A Schur complement for Rydberg atoms with blockade on a graph of eight sites and 13 bonds

The bonds ⟨ij⟩ are 1–2, 2–3, 2–4, 2–5, 2–6, 2–7, 2–8, 5–6, 5–7, 5–8, 6–7, 6–8, 7–8. Each atom is 0 or 1 (excited, at energy δ), and bonded atoms are never both excited. Each allowed flip has amplitude −g. Enclose the lowest eigenvalue E₀ for
  (a) g = 1; δ = 4
  (b) g = 1; δ = −1 on sites 1, 2, 3, 4 and −2 elsewhere
  (c) g = 1; δ = −4 on sites 1, 2, 3, 4 and −1 elsewhere

Bounds, including intermediate ones, are rounded outwards (lower ones down, upper ones up). Percentages come from the rounded numbers as printed.

(a) No off-diagonal element is positive, so by Perron–Frobenius some ground state is nonnegative and has every symmetry. Up to the site permutations (5 6 7 8), (1 3), (1 4) and (5 6), the amplitudes (with their weights) are ψ₁ on 00000000 (1), ψ₂ on 10000000 (3), ψ₃ on 01000000 (1), ψ₄ on 00001000 (4), ψ₅ on 10100000 (3), ψ₆ on 10001000 (12), ψ₇ on 10110000 (1), ψ₈ on 10101000 (12), ψ₉ on 10111000 (4). The weight w counts the configurations that share an amplitude. H is symmetric for the squared norm Σ wψ², and ⟨H⟩ = Σ wψ(Hψ)/Σ wψ². On the amplitudes, H acts as
  (Hψ)₁ = −3ψ₂ − ψ₃ − 4ψ₄
  (Hψ)₂ = −ψ₁ + 4ψ₂ − 2ψ₅ − 4ψ₆
  (Hψ)₃ = −ψ₁ + 4ψ₃
  (Hψ)₄ = −ψ₁ + 4ψ₄ − 3ψ₆
  (Hψ)₅ = −2ψ₂ + 8ψ₅ − ψ₇ − 4ψ₈
  (Hψ)₆ = −ψ₂ − ψ₄ + 8ψ₆ − 2ψ₈
  (Hψ)₇ = −3ψ₅ + 12ψ₇ − 4ψ₉
  (Hψ)₈ = −ψ₅ − 2ψ₆ + 12ψ₈ − ψ₉
  (Hψ)₉ = −ψ₇ − 3ψ₈ + 16ψ₉

Single out ψ₁, which has the lowest diagonal entry. Call its index a, and write Hₐₖ for the coefficient of ψₖ in (Hψ)ₐ. The block Q of the other amplitudes has no positive off-diagonal element. So for any positive vector u, it exceeds the diagonal matrix of the ratios dₖ = (Qu)ₖ/uₖ by a sum of squares. Eliminating those amplitudes then proves H ≥ E, if E is below every dₖ and Σₖ HₐₖHₖₐ/(dₖ − E) ≤ Hₐₐ − E. With u = (3, 2, 2, 2, 1, 1, 1, 1) the ratios are 4/3, 4, 5/2, 5/2, 1, 2, 7, 12, and E = −1.98 passes:
  3/(4/3 + 1.98) + 1/(4 + 1.98) + 4/(5/2 + 1.98) ≤ 1.9656 ≤ 1.98.

With u = (9, 7, 8, 3, 2, 1, 1, 1) the ratios are 22/9, 4, 13/4, 1/3, −3/2, −1, 4, 12, and E = −1.71 passes:
  3/(22/9 + 1.71) + 1/(4 + 1.71) + 4/(13/4 + 1.71) ≤ 1.7038 ≤ 1.71.

For an upper bound, ψ = (21, 5, 4, 4, 1, 1, 0, 0, 0) has Hψ = (−35, −7, −5, −8, −2, −1, −3, −3, 0) and ⟨H⟩ = (−735 − 105 − 20 − 128 − 6 − 12)/(441 + 75 + 16 + 64 + 3 + 12) = −1006/611 ≤ −1.6464. Second-order perturbation theory, Hₐₐ − Σₖ HₐₖHₖₐ/(Hₖₖ − Hₐₐ), gives −3/4 − 1/4 − 1 = −2, provably too low.

Hence −1.71 ≤ E₀ ≤ −1.6464, a gap of 3.9% of the trial energy's depth below the best unsymmetrized configuration (at 0). Numerically (uncertified) E₀ ≈ −1.6658, so the lower bound has 69% of the slack.

(b) Now
  (Hψ)₁ = −3ψ₂ − ψ₃ − 4ψ₄
  (Hψ)₂ = −ψ₁ − ψ₂ − 2ψ₅ − 4ψ₆
  (Hψ)₃ = −ψ₁ − ψ₃
  (Hψ)₄ = −ψ₁ − 2ψ₄ − 3ψ₆
  (Hψ)₅ = −2ψ₂ − 2ψ₅ − ψ₇ − 4ψ₈
  (Hψ)₆ = −ψ₂ − ψ₄ − 3ψ₆ − 2ψ₈
  (Hψ)₇ = −3ψ₅ − 3ψ₇ − 4ψ₉
  (Hψ)₈ = −ψ₅ − 2ψ₆ − 4ψ₈ − ψ₉
  (Hψ)₉ = −ψ₇ − 3ψ₈ − 5ψ₉

Single out ψ₉. With u = (11, 16, 2, 9, 25, 13, 40, 20) the ratios are −86/11, −129/16, −13/2, −68/9, −202/25, −8, −39/8, −131/20, and E = −8.13 passes:
  4/(−39/8 + 8.13) + 3/(−131/20 + 8.13) ≤ 3.1277 ≤ −5 + 8.13 = 3.13.

For an upper bound, ψ = (4, 6, 1, 3, 10, 5, 16, 8, 13) has Hψ = (−31, −50, −5, −25, −80, −40, −130, −65, −105) and ⟨H⟩ = (−124 − 900 − 5 − 300 − 2400 − 2400 − 2080 − 6240 − 5460)/(16 + 108 + 1 + 36 + 300 + 300 + 256 + 768 + 676) ≤ −8.0898. Second-order perturbation theory gives −5 − 2 − 3 = −10, provably too low.

Hence −8.13 ≤ E₀ ≤ −8.0898, a gap of 1.3% of the trial energy's depth below the best unsymmetrized configuration (at −5). Numerically E₀ ≈ −8.0910, so the lower bound has 97% of the slack.

(c) Now
  (Hψ)₁ = −3ψ₂ − ψ₃ − 4ψ₄
  (Hψ)₂ = −ψ₁ − 4ψ₂ − 2ψ₅ − 4ψ₆
  (Hψ)₃ = −ψ₁ − 4ψ₃
  (Hψ)₄ = −ψ₁ − ψ₄ − 3ψ₆
  (Hψ)₅ = −2ψ₂ − 8ψ₅ − ψ₇ − 4ψ₈
  (Hψ)₆ = −ψ₂ − ψ₄ − 5ψ₆ − 2ψ₈
  (Hψ)₇ = −3ψ₅ − 12ψ₇ − 4ψ₉
  (Hψ)₈ = −ψ₅ − 2ψ₆ − 9ψ₈ − ψ₉
  (Hψ)₉ = −ψ₇ − 3ψ₈ − 13ψ₉

Single out ψ₉. With u = (1, …, 1) the ratios are −8, −11, −5, −5, −15, −9, −15, −12, and E = −16.47 passes:
  4/(−15 + 16.47) + 3/(−12 + 16.47) ≤ 3.3923 ≤ −13 + 16.47 = 3.47.

With u = (1, 1, 1, 1, 3, 1, 11, 2) the ratios are −8, −15, −5, −5, −15, −11, −141/11, −23/2, and E = −15.36 passes:
  4/(−141/11 + 15.36) + 3/(−23/2 + 15.36) ≤ 2.3509 ≤ −13 + 15.36 = 2.36.

For an upper bound, ψ = (0, 1, 0, 0, 6, 1, 25, 4, 16) has Hψ = (−3, −20, 0, −3, −91, −14, −382, −60, −245) and ⟨H⟩ = (−60 − 1638 − 168 − 9550 − 2880 − 15680)/(3 + 108 + 12 + 625 + 192 + 1024) = −7494/491 ≤ −15.2627. Second-order perturbation theory gives −13 − 4 − 3/4 = −17.75, provably too low.

Hence −15.36 ≤ E₀ ≤ −15.2627, a gap of 4.3% of the trial energy's depth below the best unsymmetrized configuration (at −13). Numerically E₀ ≈ −15.2698, so the lower bound has 93% of the slack.